12 repelling beads joined by 15 springs

Classical beads a to l move in three dimensions. Each of the springs ab, ae, bc, bf, cd, cg, de, df, gh, gk, hi, hl, ij, jk, kl has the energy r²/2, and each of the 66 pairs of beads adds 1/r, r being their distance. Springs can cross. Enclose the lowest energy E₀.

Bounds are rounded outwards (lower ones down, upper ones up), the best c down, and energies in other dimensions up. Unless stated otherwise, gaps come from the printed bounds, and shares of the gap are rounded so that they add up.

For any w > 0, 1/r ≥ m(w) − wr²/2 with m = (3/2)w^(1/3), and equality at w = 1/r³. Giving each pair a weight w leaves Σ m(w) plus a quadratic form in the positions, with the matrix Ω = L − L(w), where L is the springs' graph Laplacian and L(w) that of the weights. So Ω ⪰ 0 proves E₀ ≥ Σ m(w).

Equal weights. The degrees are 2, 3, 3, 3, 2, 2, 3, 3, 2, 2, 3, 2, and det(λ − L) = λ(λ − 2)³(λ − 4)²(λ² − 6λ + 6)(λ⁴ − 10λ³ + 30λ² − 28λ + 4). Its lowest nonzero root, 0.1732, must cover the eigenvalue 12w of L(w), so w = 0.01443 (rounded down) and E₀ ≥ 24.10.

Paths. There are 15, 20, 10, 12, 9 pairs at graph distances D = 1, 2, 3, 4, 5. Try w = c/D³. By Cauchy–Schwarz a pair's r² is at most D times the sum of r² along a shortest path, so it loads each spring there by c/D², shared equally among such paths. The loads, divided by c, are
cg: 1 + 4/4 + 10/9 + 12/16 + 9/25 = 4.2211
bc cd gh gk: 1 + 3/4 + (7/2)/9 + 6/16 + (9/2)/25 = 2.6939
ab de hi jk: 1 + 3/4 + 1/9 + 2/16 + 3/25 = 2.1061
bf df hl kl: 1 + 2/4 + (1/2)/9 + 1/16 + (3/2)/25 = 1.6781
ae ij: 1 + 2/4 = 1.5
Loads up to 1 keep Ω ⪰ 0, so c ≈ 0.2369. The unrounded c gives m ≈ 0.9281, 0.4641, 0.3094, 0.2320, 0.1856 and E₀ ≥ 30.75. Testing Ω directly allows c = 0.3538, for 35.15.

Free weights. E is convex in the Gram matrix of the beads, so its minimum in 11 dimensions is easy to find, and its unrounded distances give the best w, here rounded down.
pairs | D | r | w | m | r in 3D
ab de hi jk | 1 | 1.325 | 0.429 | 1.13130 | 1.33
ae ij | 1 | 1.157 | 0.646 | 1.29669 | 1.16
bc cd gh gk | 1 | 1.455 | 0.324 | 1.03024 | 1.46
bf df hl kl | 1 | 1.175 | 0.616 | 1.27630 | 1.17
cg | 1 | 1.856 | 0.156 | 0.80748 | 1.86
ac ce gi gj | 2 | 2.531 | 0.0616 | 0.59240 | 2.53
ad be hj ik | 2 | 1.828 | 0.163 | 0.81938 | 1.83
af ef il jl | 2 | 1.892 | 0.147 | 0.79164 | 1.89
bd hk | 2 | 1.371 | 0.387 | 1.09310 | 1.37
bg ch ck dg | 2 | 3.213 | 0.0301 | 0.46660 | 3.21
cf gl | 2 | 1.887 | 0.148 | 0.79344 | 1.89
ag ci cj eg | 3 | 4.309 | 0.0124 | 0.34719 | 4.31
bh bk dh dk | 3 | 4.527 | 0.0107 | 0.33054 | 4.42–4.63
cl fg | 3 | 3.625 | 0.021 | 0.41384 | 3.63
ah ak bi bj di dj eh ek | 4 | 5.609 | 0.00566 | 0.26732 | 5.54–5.68
bl dl fh fk | 4 | 4.926 | 0.00836 | 0.30443 | 4.93
ai aj ei ej | 5 | 6.706 | 0.00331 | 0.22355 | 6.72–6.82
al el fi fj | 5 | 5.976 | 0.00468 | 0.25090 | 5.89
fl | 5 | 5.351 | 0.00652 | 0.28023 | 5.47
Ω has the diagonal 0.518, 1.01, 1.819, 1.01, 0.518, 0.272, 1.819, 1.01, 0.518, 0.518, 1.01, 0.272, and exact elimination finds only the positive pivots 0.518, 0.381, 0.840, 0.06, 0.01, 0.007, 0.361, 0.326, 0.01, 0.01, 0.004. So E₀ ≥ 40.678. Weights of 14 digits (0.02 s) give 40.7077, and with the best of 150 descents in 3D,
40.7077 ≤ E₀ ≤ 40.7094.

Relative to the upper bound, the gap is 41% with equal weights, 24% with paths, 14% with the best c and 0.0042% with free weights. The relaxed optimum spans 5 dimensions (numerically), with Σx² = 77.7, 2.19, 1.61, 1.61, 1.49 along its principal axes. The trial has Σx² = 77.9, 3.60, 3.22. Of the gap, from unrounded values, under 0.1% is the quadratic form Ω, and the tangents lose over 99.9%, led by the rows of bh (45.2%), ah (22.1%) and al (14.3%). The best energies found in 1D (49.9427) and in 2D (41.7751) obey the same bound.